The saturation field of the spin-½ Heisenberg two-leg ladder with four-spin exchange

Each cell n ∈ ℤ has spins aₙ and bₙ of length ½ (ħ = 1), and

H = H₀ − h Sᶻ_total, with H₀ = Σₙ [aₙ·aₙ₊₁ + bₙ·bₙ₊₁ + aₙ·bₙ − 4 (aₙ·bₙ)(aₙ₊₁·bₙ₊₁)].

Bracket h_sat, the least h at which the polarized state is a ground state.

Bounds and percentage ranges are rounded outwards (lower ends down, upper ends up). Excesses come from the printed numbers.

The polarized state has ⟨H₀⟩ = 3 × 1/4 − 4 × 1/16 = 0.5 per cell. A magnon (one spin lowered by a step) of momentum k costs an eigenvalue of h + T, where the Hermitian matrix T has

T_aa = −0.5 + cos k, T_bb = −0.5 + cos k, T_ab = −0.5.

With u = cos k, det(h + T) = (h + u)(h + u − 1). This is h(h + 1) at k = 0 and (h − 2)(h − 1) at k = π. Over all k, the largest root in h occurs at k = π. Below it a magnon lowers the energy, so h_sat ≥ h₁ = 2, where det(h + T) = (u + 1)(u + 2).

N magnons that change H₀ by E prove h_sat ≥ −E/N. On Bloch sums of the magnon pairs a₁b₁, a₁a₂, a₁b₂ and b₁a₂ with momentum 0, H₀ changes by [[−2, 0, 1, 1], [0, −1, 0.5, 0.5], [1, 0.5, −2, −1], [1, 0.5, −1, −2]], with lowest level at most −4.1090, so h_sat ≥ 2.0545, above h₁. Each row below limits the span from the first magnon to the last, in sites ordered a₁, b₁, a₂, …, which cramps the larger N.

N | greatest span | states | momentum | mean span | h_sat ≥ | above h₁?
2 | 48 | 96 | 0 | 2.0 | 2.25620 | yes
3 | 24 | 552 | π | 4.1 | 2.50528 | yes
4 | 16 | 1120 | 0 | 6.1 | 2.76127 | yes
5 | 12 | 990 | π | 8.1 | 2.92126 | yes
6 | 12 | 1584 | 0 | 10.0 | 3.02350 | yes

The six magnons favour b₁a₂b₃a₄b₅a₆ (3.0%), a₁b₂a₃b₄a₅b₆ (2.7%) and a₁b₂b₃a₄b₅a₆ (2.3%), with the rest spread over other configurations. A matrix-product state of bond dimension 16 has ⟨H₀⟩ ≤ −3.082149 and ⟨Sᶻ⟩ ≥ 0.000000 per cell, which gives h_sat ≥ (0.5 + 3.082149)/(1 − 0.000000) ≥ 3.58214.

From above, H is the sum of the translates of

K = a₁·a₂ + b₁·b₂ + (1/2) (a₁·b₁ + a₂·b₂) − 4 (a₁·b₁)(a₂·b₂) − h[(1/2) (aᶻ₁ + aᶻ₂ + bᶻ₁ + bᶻ₂)],

whose polarized state lies below all its states with 1, 2, 3 and 4 magnons beyond h ≈ 2.000, 3.823, 0.667 and 0.000, so h_sat ≤ 3.823. Longer runs of sites, and added terms that cancel between translates, give these upper bounds:

best cluster tried of each length | equal shares | best terms added | excess over 3.58214 | time
a₁…b₂ | 3.823 | 3.823 | 6.7% | 0.04 s
a₁…a₃ | 4.505 | 3.602 | 0.55% | 0.07 s
b₁…a₄ | 5.407 | 3.5876 | 0.15% | 0.09 s
a₁…a₄ | 4.176 | 3.5835 | 0.038% | 0.1 s
a₁…b₄ | 3.618 | 3.5835 | 0.038% | 0.3 s
a₁…a₅ | 4.031 | 3.58229 | 0.0042% | 2 s

So 3.58214 ≤ h_sat ≤ 3.58229, which exceeds h₁ by 79.1 to 79.2%. The lower bound comes from the matrix-product state, and the upper from the row a₁…a₅, by separate certificates that are not printed.

With coupling g on (aₙ·bₙ)(aₙ₊₁·bₙ₊₁), and 2, 3 and 4 magnons kept within spans of only 32, 16 and 10 sites, which can understate or hide their binding:

g | h₁ | reached at | from 2 to 4 magnons | best upper bound on a₁…b₄
−1 | 2.5 | k = π | 2.5016 (N = 2) | 2.5308
−2 | 2 | k = π | 2.3925 (N = 4) | 2.6492
−6 | 2 | k = π | 3.2170 (N = 4) | 4.5578
−8 | 2 | k = π | 3.6949 (N = 4) | 5.5442
−12 | 2 | k = π | 4.6724 (N = 4) | 7.5301